Exactly solvable pieces for the spin-1/2 Heisenberg model on the square-kagome lattice with the diagonals of its squares, J = (1, 1, 1)

Spins 1/2 sit on the infinite square-kagome lattice with the diagonals of its squares. Its 2D cell has six sites (A1 to A4, B1, B2), and B2(−1,0) is B2 shifted by (−1,0) cells. Each cell's 14 bonds form three symmetry classes:
class 1, J₁ = 1: A1–B1, A1–B2(−1,0), A2–B1(0,−1), A2–B2, A3–B1(0,−1), A3–B2(−1,0), A4–B1, A4–B2 (making a connected net)
class 2, J₂ = 1: A1–A3, A1–A4, A2–A3, A2–A4 (making squares)
class 3, J₃ = 1: A1–A2, A3–A4 (diagonals, making dimers)
H = Σ J Sᵢ·Sⱼ counts each bond once, with ħ = 1. Bound the ground-state energy per site, e.

Decimal bounds are rounded outwards (lower ones down, upper ones up). Gaps and percentages come from the printed numbers.

Let cₖ be the mean of ⟨S·S⟩ over class k. The classes have 4/3, 2/3 and 1/3 bonds per site, so e = (4/3)c₁ + (2/3)c₂ + (1/3)c₃. An operator inequality on a small piece, averaged over its symmetry copies, constrains c₁, c₂ and c₃ in any state. Minimizing e under such constraints gives a lower bound. A piece's sites are numbered as listed, and a sum of spins shares its letter with its quantum number.

Single bonds allow −3/4 ≤ c₁, c₂, c₃ ≤ 1/4, so e ≥ −7/4, with the optimum c = (−3/4, −3/4, −3/4).

Stars.
(a) On the four-arm star {B1, A1, A4, A2(0,1), A3(0,1)}, K = S₂+S₃+S₄+S₅ and T = S₁+K give S₁·K = (1/2)T(T+1) − (1/2)K(K+1) − 3/8, with minimum −3/2 at (K, T) = (2, 3/2) (next −1 at (1, 1/2), then 0 at (0, 1/2)). Its four bonds of class 1 give 4c₁ ≥ −3/2, which the last optimum's −3 violates.
(b) On the five-arm star {A1, A2, A3, A4, B1, B2(−1,0)}, K = S₂+…+S₆ and T = S₁+K give S₁·K = (1/2)T(T+1) − (1/2)K(K+1) − 3/8, with minimum −7/4 at (K, T) = (5/2, 2) (next −5/4 at (3/2, 1), then −3/4 at (1/2, 0)). Its bonds 1–5, 1–6 (class 1), 1–3, 1–4 (class 2) and 1–2 (class 3) give 2c₁ + 2c₂ + c₃ ≥ −7/4, which the last optimum's −15/4 violates.
By (a) and (b), e = (1/6)(4c₁) + (1/3)(2c₁ + 2c₂ + c₃) ≥ −1/4 − 7/12 = −5/6, now at c = (−3/8, −3/8, −1/4).

Simplices.
(c) On the triangle {A1, A4, B1}, T = S₁+S₂+S₃ gives S₁·S₂ + S₁·S₃ + S₂·S₃ = (1/2)T(T+1) − 9/8, with minimum −3/4 at T = 1/2 (next 3/4 at 3/2). Its bonds 1–3, 2–3 (class 1) and 1–2 (class 2) give 2c₁ + c₂ ≥ −3/4, which the last optimum's −9/8 violates.
(d) The triangle {A1, A2, A4} has the levels of (c). Its bonds 1–3, 2–3 (class 2) and 1–2 (class 3) give 2c₂ + c₃ ≥ −3/4, which the last optimum's −1 violates.
The new optimum also rests on a piece of an earlier kind.
(e) On the three-arm star {A1, A2, B1, B2(−1,0)}, K = S₂+S₃+S₄ and T = S₁+K give S₁·K = (1/2)T(T+1) − (1/2)K(K+1) − 3/8, with minimum −5/4 at (K, T) = (3/2, 1) (next −3/4 at (1/2, 0), then 1/4 at (1/2, 1)). Its bonds 1–3, 1–4 (class 1) and 1–2 (class 3) give 2c₁ + c₃ ≥ −5/4, which the last optimum's −1 satisfies.
By (e), (c) and (d), e = (2/9)(2c₁ + c₃) + (4/9)(2c₁ + c₂) + (1/9)(2c₂ + c₃) ≥ −5/18 − 1/3 − 1/12 = −25/36, now at c = (−1/3, −1/12, −7/12).

Complete multipartite pieces gain nothing, as c = (−1/3, −1/12, −7/12) still satisfies all 4 inequalities kept for these pieces, which aren't listed here.

Pieces with weighted inner bonds.
(f) On the 5-site piece {A1, A2, B1, A3, B2(−1,0)}, K = S₄+S₅, L = S₂+S₃+K and T = S₁+L give 2S₁·L + S₄·S₅ = T(T+1) − L(L+1) + (1/2)K(K+1) − 3/2, with minimum −11/4 at (K, L, T) = (0, 1, 1/2) and (1, 2, 3/2) (next −7/4 at (1, 1, 1/2)). Its bonds 1–3, 1–5, 4–5 (class 1), 1–4 (class 2) and 1–2 (class 3), counted with their weights, give 5c₁ + 2c₂ + 2c₃ ≥ −11/4, which the last optimum's −3 violates.
(g) On the bow tie {B1, A1, A4, A2(0,1), A3(0,1)}, K = S₂+S₃, L = S₄+S₅, M = K+L and T = S₁+M give 2S₁·M + S₄·S₅ + S₂·S₃ = T(T+1) − M(M+1) + (1/2)L(L+1) + (1/2)K(K+1) − 9/4, with minimum −5/2 at (K, L, M, T) = (0, 1, 1, 1/2) and (1, 1, 2, 3/2) (next −3/2 at (0, 0, 0, 1/2) and (1, 1, 1, 1/2)), up to swapping like groups of sites. Its bonds 1–2, 1–3, 1–4, 1–5 (class 1) and 2–3, 4–5 (class 2), counted with their weights, give 8c₁ + 2c₂ ≥ −5/2, which the last optimum's −17/6 violates.
(h) On the 6-site piece {A1, A2, A3, B2(−1,0), A4, B1}, K = S₃+S₄, L = S₅+S₆, M = S₂+K+L and T = S₁+M give 2S₁·M + S₅·S₆ + S₃·S₄ = T(T+1) − M(M+1) + (1/2)L(L+1) + (1/2)K(K+1) − 9/4, with minimum −3 at (K, L, M, T) = (0, 0, 1/2, 0), (0, 1, 3/2, 1) and (1, 1, 5/2, 2) (next −2 at (0, 1, 1/2, 0) and (1, 1, 3/2, 1)), up to swapping like groups of sites. Its bonds 1–4, 1–6, 3–4, 5–6 (class 1), 1–3, 1–5 (class 2) and 1–2 (class 3), counted with their weights, give 6c₁ + 4c₂ + 2c₃ ≥ −3, which the last optimum's −7/2 violates.
By (f), (g) and (h), e = (1/21)(5c₁ + 2c₂ + 2c₃) + (1/21)(8c₁ + 2c₂) + (5/42)(6c₁ + 4c₂ + 2c₃) ≥ −11/84 − 5/42 − 5/14 = −17/28, now at c = (−9/28, 1/28, −17/28).

Trial states give upper bounds.
Point the spins in a plane, with A1 at 0°, A2 at 180°, A3 at 90°, A4 at 270°, B1 at 135°, B2 at 45°, and turn them by 180° and 180° per cell along the two axes. Then c₁ = (1/4)cos 135°, c₂ = (1/4)cos 90° and c₃ = (1/4)cos 180°, so e ≤ −0.3190.
Put A2 and A4 down and A1, A3, B1 and B2 up, reversing with each step along the first axis. Then 6 of 8, 2 of 4 and 2 of 2 bonds are antiparallel, so c = (−1/8, 0, −1/4) and e ≤ −1/4 = −0.25.
On each antiparallel bond, with i up and j down, now apply exp(−2iθ SˣᵢSʸⱼ), and write s = sin θ, u = cos θ. These gates commute, and a partner of spin S shortens a site's mean spin by u^(2S). Summing 2S over a site's partners gives m = 3 (A1, A3), 4 (A2, A4, B2) and 2 (B1). With g = uᵐ⁻¹, a gated bond's ⟨S·S⟩ is multiplied by gᵢgⱼ + s(gᵢ + gⱼ), and any other's by u^(2S) for each partner that its ends don't share:
  c₁ = (1/16)u³ − (1/16)u⁴ − (1/16)u⁵ − (1/16)u⁶ − (1/16)su − (1/16)su² − (1/4)su³
  c₂ = 1/16 + (1/16)u² − (1/8)u⁵ − (1/8)su² − (1/8)su³
  c₃ = −(1/4)u⁵ − (1/4)su² − (1/4)su³
At s = 0.34, c ≈ (−0.1956, −0.0471, −0.3298) and e ≤ −0.4021.
Or isolate the braced square {A1, A4, A3, B1} and the bond {A2, B2}, repeated in every cell. Rotation-averaged ground states make all other bonds vanish. On {A1, A4, A3, B1}, K = S₃+S₄ and T = S₁+S₂+K give S₁·S₂ + S₁·K + S₂·K = (1/2)T(T+1) − (1/2)K(K+1) − 3/4, with minimum −7/4 at (K, T) = (1, 0). So e ≤ (−7/4 − 3/4)/6 = −5/12 < −0.4166.

Each row keeps the pieces above it, except in the last column. Gaps run from the exact fractions above to the −5/12 of the product of pieces, relative to its magnitude.
pieces added | inequalities kept for these pieces (the strongest for each left side) | e ≥ | gap | e ≥ from these and single bonds
single bonds | 6 | −1.7500 | 320% | −1.7500
stars | 13 | −0.8334 | 100% | −0.8334
simplices | 2 | −0.6945 | 67% | −0.7500
complete multipartite pieces | 4 | −0.6945 | 67% | −1.3334
pieces with weighted inner bonds | 62 | −0.6072 | 46% | −0.6072
The last column also rests on:
  4c₂ ≥ −2, from equal weights on the square {A1, A2, A3, A4} (opposite corners first)
  2c₁ + c₂ + c₃ ≥ −2, from equal weights on the square {A1, A3, A2, B2(−1,0)} (opposite corners first)
  for simplices, e = (1/3)c₃ + (2/3)(2c₁ + c₂) ≥ −1/4 − 1/2 = −3/4
  for complete multipartite pieces, e = (2/3)c₁ + (1/12)(4c₂) + (1/3)(2c₁ + c₂ + c₃) ≥ −1/2 − 1/6 − 2/3 = −4/3
Of the inequalities kept in all rows together, 71 aren't printed above, as no bound in the table needs them.

So −0.6072 ≤ e ≤ −0.4166. With e ≤ −5/12, single bonds and the lettered inequalities force −0.375 ≤ c₁ ≤ −0.125; c₂ ≥ −0.500.

Varying J₃ alone also uses:
  4c₁ + 9c₂ + 4c₃ ≥ −15/4, from weights 5 (1–2) and 2 (1–3, 1–4, 1–5, 2–3, 2–4, 2–5) on the 5-site piece {A1, A3, A2, A4, B2(−1,0)}
The bound is then a broken line:
J₃ | optimal c | e ≥
0 to 1/2 | (−1/4, −1/4, −1/8) | −1/2 − (1/24)J₃
1/2 to 4/5 | (−7/24, −1/12, −11/24) | −4/9 − (11/72)J₃
4/5 to 3/2 | (−9/28, 1/28, −17/28) | −17/42 − (17/84)J₃
3/2 to 2 | (−19/68, 1/68, −47/68) | −37/102 − (47/204)J₃